Relaxation rate of a kinetically constrained three-state chain

In equilibrium the sites of an infinite chain independently hold 0, 1 or 2, with probabilities 1/3, 1/3 and 1/3. Site i is redrawn at rate 1 in the surroundings 0·1, 2·1 and at rate 2 in the surroundings 0·0, 1·0, 1·1, 2·0 (the dot is site i), and is frozen otherwise. Bound the generator's gap Δ.

All bounds are rounded outwards (lower ones down, upper ones up). The percentage width comes from the printed bounds.

Minus the generator is H = Σhᵢ, where hᵢ = g(1 − average over site i), and the rate g depends on the context, which is written with a dot for that site. A site with 1 on its right is always mobile, so that string can spread to free any site, and only constants are invariant.

On 2 free sites (in parentheses) between fixed ones, the slowest blocks of H are
0(00,01,02,10,11,12,20,21,22)1 (and 1 more with this spectrum): [[6,−1,−1,−2,0,0,−2,0,0], [−1,4,−1,0,−1,0,0,−1,0], [−1,−1,2,0,0,0,0,0,0], [−2,0,0,8,−2,−2,−2,0,0], [0,−1,0,−2,6,−2,0,−1,0], [0,0,0,−2,−2,4,0,0,0], [−2,0,0,−2,0,0,6,−1,−1], [0,−1,0,0,−1,0,−1,4,−1], [0,0,0,0,0,0,−1,−1,2]]/3, characteristic polynomial x(3x³ − 15x² + 21x − 7)(27x⁵ − 243x⁴ + 801x³ − 1203x² + 824x − 204), eigenvalues 0, 0.485, 0.583, 1.18, 1.28, …
1(00,01,02,10,11,12,20,21,22)1: [[6,−1,−1,−2,0,0,−2,0,0], [−1,6,−1,0,−2,0,0,−2,0], [−1,−1,2,0,0,0,0,0,0], [−2,0,0,8,−2,−2,−2,0,0], [0,−2,0,−2,8,−2,0,−2,0], [0,0,0,−2,−2,4,0,0,0], [−2,0,0,−2,0,0,6,−1,−1], [0,−2,0,0,−2,0,−1,6,−1], [0,0,0,0,0,0,−1,−1,2]]/3, characteristic polynomial x(3x − 2)(3x − 4)(x − 3)²(3x² − 9x + 4)(3x² − 15x + 14), eigenvalues 0, (9 − √33)/6, 2/3, (15 − √57)/6, 4/3, …

A short certificate, checked exactly, is M = 0.17{h₁,h₂} + 0.64{h₂,h₃} + 0.19{h₃,h₄} + 0.45{h₁,h₃} + 0.55{h₂,h₄} + {h₁,h₄} + ΣᵢΣ_P aᵢ(P) g(P) Pᵢ ≥ 0, where h = Σg(P) P, with one projector P for each context:
context | g | a₁, a₂, a₃, a₄ | g − Σa
0·0 | 2 | 0.17, 0.78, 0.9, 0.06 | 0.09
0·1 | 1 | 0.05, 0.45, 0.35, 0.06 | 0.09
1·0 | 2 | 0.12, 0.75, 0.9, 0.14 | 0.09
1·1 | 2 | 0.2, 0.85, 0.8, 0.06 | 0.09
2·0 | 2 | 0.2, 0.77, 0.78, 0.16 | 0.09
2·1 | 1 | 0.04, 0.4, 0.38, 0.09 | 0.09
The anticommutators have total weight 1 at each distance up to 3, as in H², and farther terms commute and have products ≥ 0. So the translates of M add up to at most H² − 0.09H, and Δ ≥ 0.09.

Upper bounds. A test function Σₓe^(ikx)uₓ gives Δ ≤ f/S, its Dirichlet form over its variance, per site. Below, [w] is 1 where the string w occurs and 0 elsewhere. For u = [222] at k = 0, f sums probability × rate × |change|² over one direction of each move that contributes: 22(2→0)0 1/81 × 2/3 × 1; 22(2→0)1 1/81 × 1/3 × 1; 22(2→1)0 1/81 × 2/3 × 1; 22(2→1)1 1/81 × 1/3 × 1. S is the Fourier sum of the covariances at all distances. The best few distinct bounds from each length of string, with k the best multiple of π/2 or π/3 for each u:
u | mean | covariance at distance 0, 1, … | k | S | f | Δ ≤
[0] | 1/3 | 2/9 | 0 | 2/9 | 20/81 | 10/9
[02] | 1/9 | 8/81, −1/81 | π | 10/81 | 2/27 | 3/5
[22] | 1/9 | 8/81, 2/81 | 0 | 4/27 | 2/27 | 1/2
[022] | 1/27 | 26/729, −1/729, −1/729 | π/2 | 28/729 | 2/81 | 9/14
[222] | 1/27 | 26/729, 8/729, 2/729 | 0 | 46/729 | 2/81 | 9/23
Optimizing u on 1, 2, 3, 4, 5 sites (2, 6, 18, 54, 162 parameters, 0.2 s) gives Δ ≤ 10/9, 0.487, 0.339, 0.275, 0.240 at k = 0.

Lower bounds. Let εₘ be the least nonzero level of m consecutive terms with the worst fixed boundary. Terms more than 1 apart commute, so their products are ≥ 0, and ‖h‖ ≤ 2. Squaring the block and adding its translates, as Knabe did, then gives Δ ≥ (mεₘ − 2)/(m − 1), which no length below makes positive. More flexibly, a semidefinite program makes Σᵢⱼhᵢhⱼ/(m − |i − j|) − γΣhᵢ/m + Y⊗1 − 1⊗Y ≥ 0 on the block, where Y acts on the excited states of m − 1 terms, within each class of strings that they connect. Over all translates Y cancels and only distant products are missing, so H² ≥ γH and Δ ≥ γ.
m | largest matrix | εₘ ≥ | that boundary | unknowns in Y | γ | seconds
2 | 9 | 0.4851 | 0…1 | 18 | fails (≈ −0.28) | 0.03
3 | 27 | 0.3393 | 0…1 | 234 | 0.0983 | 0.2
4 | 81 | 0.2746 | 0…1 | 2340 | 0.137 | 6
5 | 243 | 0.2397 | 0…1 | – | not run | 0.3

What mattered at m = 3. Each version of that inequality is limited by a worst block state (uncertified), whose products at distance 0, 1, … add up to about the best γ, in units of its energy. With Y = 0 it has 20, 59, 21% of its energy on successive terms, whereas Y forces equal shares.
version | % of its energy in the leading contexts | products by distance | γ
Y = 0 | 2·0: 37, 0·0: 17, 0·1: 13, 2·1: 13, the rest: 20 | 1.731, −1.954, 0.087 | none
no products beyond distance 1 | 2·0: 37, 2·1: 32, 0·0: 10, 1·0: 8, the rest: 13 | 1.611, −1.828 | none
full | 2·1: 48, 2·0: 44, 0·0: 3, 0·1: 3, the rest: 2 | 1.4915, −1.4742, 0.0810 | 0.0983

So 0.137 ≤ Δ ≤ 0.240, a width of 43% of the upper bound.